The Lipkin–Meshkov–Glick model with 30 fermions: bounds from sums of squares

30 fermions occupy two 30-fold levels a distance 30 apart, in the multiplet of largest quasi-spin. They have the pair-scattering term −(S₊² + S₋²)/2, an exchange term −(S_x² + S_y²) and a one-body mixing −8 S_x. On the 31 states of S = 15, with [S_x, S_y] = iS_z,
H = −2 S_x² − 8 S_x + 30 S_z.
Bound the lowest eigenvalue E.

Bounds are rounded outwards (lower ones down, upper ones up). Gaps and percentages come from the printed numbers, unless stated otherwise.

A coherent state along the unit vector n has ⟨S_x²⟩ = 217.5 n_x² + 7.5, so ⟨H⟩ = −435 n_x² − 120 n_x + 450 n_z − 15. At n = (√0.799296, 0, −0.448), E ≤ −671.577. At the unrounded minimum the curvatures of ⟨H⟩/S are 55.30 and 66.95, so harmonic fluctuations would lower its −671.5778 by (√66.95 − √55.30)²/4, to −671.7169 (uncertified). With m the projection on the unrounded best n, the states m = 14 and 13 lie 61.1 and 119 above m = 15, and |⟨15|H|13⟩| ≈ 4.19. Mixing m ≥ 13 gives E ≤ −671.7251, m ≥ 11 gives E ≤ −671.7276 and m ≥ 7 gives E ≤ −671.7277.

Berezin–Lieb. H is an integral over coherent-state projectors, which resolve the identity, of a function found by S_x → 16 n_x and S_x² → 16·16.5 n_x² − 8. So E is at least that function's minimum on the sphere. The function is −528 n_x² − 128 n_x + 480 n_z + 16. Adding 597.96 (n² − 1) and completing squares, E ≥ 16 − 597.96 − 64²/69.96 − 240²/597.96 ≥ −736.836.

Real squares. Adding 2.285 times the Casimir S_x² + S_y² + S_z² = 240 gives H + 548.4 = 0.285 S_x² + 2.285 S_y² + 2.285 S_z² − 8 S_x + 30 S_z. Completing each square, E ≥ −548.4 − 4²/0.285 − 15²/2.285 ≥ −703.009. Equality would need the sharp values S_x ≈ 14.0, S_y = 0 and S_z ≈ −6.56, against ΔS_y ΔS_z ≥ |⟨S_x⟩|/2 ≈ 7.

Complex squares are positive too, and bring in the commutators:
A = 0.21686 S_x − 0.1078 iS_y − 2.90505, A†A = 0.0470282596 S_x² + 0.01162084 S_y² − 1.259978286 S_x + 0.023377508 S_z + 8.4393155025,
B = 2.21686 S_z − 2.1899 iS_y + 14.9461, B†B = 4.79566201 S_y² + 4.9144682596 S_z² − 4.854701714 S_x + 66.266822492 S_z + 223.38590521.
With 2.21686 times the Casimir,
H + 532.0464 = 0.21686 S_x² + 2.21686 S_y² + 2.21686 S_z² − 8 S_x + 30 S_z = A†A/0.21686 + B†B/2.21686 + r S_y² − 2.90505²/0.21686 − 14.9461²/2.21686,
where r = 2.21686 − 0.1078²/0.21686 − 2.1899²/2.21686 ≈ 5.3×10⁻⁶ > 0. So E ≥ −532.0464 − 2.90505²/0.21686 − 14.9461²/2.21686 ≥ −671.7292.

Diagonalization gives E ≤ −671.727720, which is about 0.150 below the best coherent state's −671.5778. Gaps are shares of that 0.150. The ground state's unrounded moments give ⟨A†A/0.21686⟩ ≈ 0.0014, ⟨B†B/2.21686⟩ ≈ 5.6×10⁻⁵ and ⟨r S_y²⟩ ≈ 3.6×10⁻⁵. The harmonic estimate is too high by 7.2%. The best sums of squares of polynomials of degree d in the spin give these bounds, beside the (uncertified) moments of their dual solutions. Each row has its own certificate, which isn't printed, so d = 1 can beat the rounded squares above.
d | operators | E ≥ | gap | ⟨S_x²⟩ | ⟨S_y²⟩ | ⟨S_z²⟩ | ⟨S_x⟩ | ⟨S_z⟩ | time
1 | 4 | −671.729134 | 0.94% | 181.15 | 6.78 | 52.07 | 13.40 | −6.74 | 20 ms
2 | 9 | −671.727721 | 0.00067% | 181.15 | 6.79 | 52.06 | 13.40 | −6.74 | 60 ms
exact | – | −671.727721 | – | 181.15 | 6.79 | 52.06 | 13.40 | −6.74 | –

For other spins, with the linear terms multiplied by S/15, the energy, that scale and each method's gap are below. The row S = 15 uses the figures above, and the others unrounded ones.
S | E ≤ | scale | Berezin–Lieb | real squares | d = 1 | d = 2
7/2 | −37.222 | 0.0638 | 26204% | 11202% | 607% | 0.65%
15/2 | −168.758 | 0.0885 | 37931% | 17569% | 1.4% | ≤0.01%
15 | −671.727 | 0.150 | 43406% | 20854% | 0.94% | 0.00067%
30 | −2680.650 | 0.277 | 46260% | 22646% | 0.52% | ≤0.01%
60 | −10710.401 | 0.533 | 47698% | 23573% | 0.27% | ≤0.01%